Six spin-½ electrons on Haldane's sphere at 2l = 7 with softened Coulomb repulsion in the n = 1 level, total spin 2

N = 6 spin-½ electrons share the 8 orbitals of one Landau level on a sphere, a finite shell with l = 7/2. That is one flux quantum below the value 2l = (3/2) N − 1 of the singlet ν = 2/3 state. With n_m the number of pairs of angular momentum 2l − m (spin triplets for odd m, singlets otherwise), and Haldane's pseudopotentials V_m as coefficients,
H = 0.3814 n₀ + 0.3614 n₁ + 0.3465 n₂ + 0.3334 n₃ + 0.3225 n₄ + 0.3143 n₅ + 0.3089 n₆ + 0.3062 n₇.
These are the rounded values for 1/√(r² + 4) (in units of e²/εℓ) in the n = 1 Landau level, with r the chord in magnetic lengths ℓ and radius √(5/2). There is no neutralizing background. Bound the lowest energy E with total spin S = 2.

Bounds are rounded outwards (lower ones down, upper ones up), and the certificate's constant down. Gaps come from the printed numbers.

The 8 numbers n_m ≥ 0 sum to 15, of which S(S + 1)/2 + 3N(N − 2)/8 = 12 are triplets. Spread evenly over the pair states they give 5.1639, the mean energy of all 420 states with S = S_z = 2. The best S = 2 vector in 42 occupation states (20 ms) gives E ≤ 5.0977. Gaps to the upper bound are given as shares of the 0.0662 gained below that mean.

Minimizing ⟨H⟩ over mean n_m, under conditions that every state obeys, bounds E from below. The rank-k density multipole has the square G_k = 6 + 2 Σ R_k(m) n_m ≥ 0, where the 6j symbol in R_k(m) = 8(−1)^m{7/2 7/2 7−m; 7/2 7/2 k} makes it a polynomial in x = (7 − m)(8 − m)/31.5 − 1: R₁ = x, R₂ = (63 x² + 2 x − 21)/40. The spin density gives G′_k = 18 + 2 (Σ_triplet − 3 Σ_singlet) R_k n_m ≥ 0.
With G₁ alone, the minimum 5.0900 has n₁ = 62/7, n₆ = 3 and n₇ = 22/7, where R₁ ≈ 0.333, −0.937, −1.000 and G₁ = 0.
With G₁, …, G₃ alone, the minimum 5.0922 has n₁ ≈ 7.53, n₄ ≈ 2.89, n₅ ≈ 4.47 and n₆ ≈ 0.113, where R₃ ≈ −0.515, 0.403, −0.048, −0.619 and G₁ = G₃ = 0.
With G₁, …, G₄ alone, the minimum 5.0933 has n₁ ≈ 7.06, n₃ ≈ 1.64, n₄ = 3, n₅ ≈ 2.11 and n₇ ≈ 1.19, where R₄ ≈ −0.333, 0.111, −0.437, −0.333, 1.000 and G₁ = G₃ = G₄ = 0.
Each row gives the bound, and the multipole that its minimum violates most (relative to its constant term), both from unrounded n_m.
conditions | E ≥ | gap | worst multipole | time
G_k, k ≤ 1 | 5.0900 | 12% | G₃ = −13 | <1 ms
G_k, k ≤ 2 | 5.0900 | 12% | G₃ = −13 | <1 ms
G_k, k ≤ 3 | 5.0922 | 8.3% | G₄ = −4.4 | <1 ms
G_k, k ≤ 4 | 5.0933 | 6.6% | all ≥ 0 | <1 ms
all G_k, G′_k | 5.0933 | 6.6% | all ≥ 0 | 1 ms
Onsager's choice, subtracting the potential's own multipole expansion, gives 5.0918 (gap 8.9%).

A rounded certificate for the full linear program subtracts
0.02078 G₁ + 0.00043 G₃ + 0.00024 G₄ + 0.00005 (triplets − 12)
from H, leaving the constant −0.128100 and pair energies ≥ 0.348090. So E ≥ 15·0.348090 − 0.128100 ≥ 5.0932. The best trial state's excess of 0.0045 over that sits, by unrounded values, in G₁ (60%), G₄ (20%), G₃ (11%) and n₂ (4%), with the other 5% in smaller terms. The unrounded certificate, which isn't printed, proves the stronger 5.0933.

For cubic O, O†O + OO† has no three-body part, so it constrains the n_m too. Its positivity for O = a†a†a† (T1: 16 blocks up to 3×3, 20 ms) leaves the bound as it is. Adding O = a†a†a (T2: 21 blocks up to 8×8, 70 ms) gives 5.0943 (gap 5.1%). In all, 5.0943 ≤ E ≤ 5.0977, with the lower bound from the run with T2, whose own certificate isn't printed.

The mean n_m at each optimum, and the structure factor from all the unrounded n_m (uncertified):
m | x | spread evenly | linear program | + T1, T2 | best trial
0 | 0.78 | 1.25 | 0 | 0.00 | 0.12
1 | 0.33 | 5.57 | 7.06 | 6.44 | 5.94
2 | −0.05 | 0.92 | 0 | 0.40 | 0.97
3 | −0.37 | 3.86 | 1.64 | 3.17 | 3.34
4 | −0.62 | 0.58 | 3.00 | 1.40 | 1.30
5 | −0.81 | 2.14 | 2.11 | 2.13 | 1.81
6 | −0.94 | 0.25 | 0 | 1.20 | 0.61
7 | −1.00 | 0.43 | 1.19 | 0.25 | 0.92
G_k/6 for k = 1, …, 7, linear program: 0, 0.81, 0, 0, 0.43, 1.43, 0.44.
+ T1, T2: 0.00, 0.62, 0.18, 0.25, 0.57, 0.56, 0.92.
Best trial: 0.02, 0.59, 0.19, 0.60, 0.37, 0.88, 0.59.

The same conditions, spin by spin:
S | E ≥ | E ≤
0 | 5.0946 | 5.0988
1 | 5.0945 | 5.0958
2 | 5.0943 | 5.0977
3 | 5.0942 | 5.0945
The ground state must have S = 1, 2 or 3. A Zeeman term −B S_z forces S = 3 when B > 0.0002.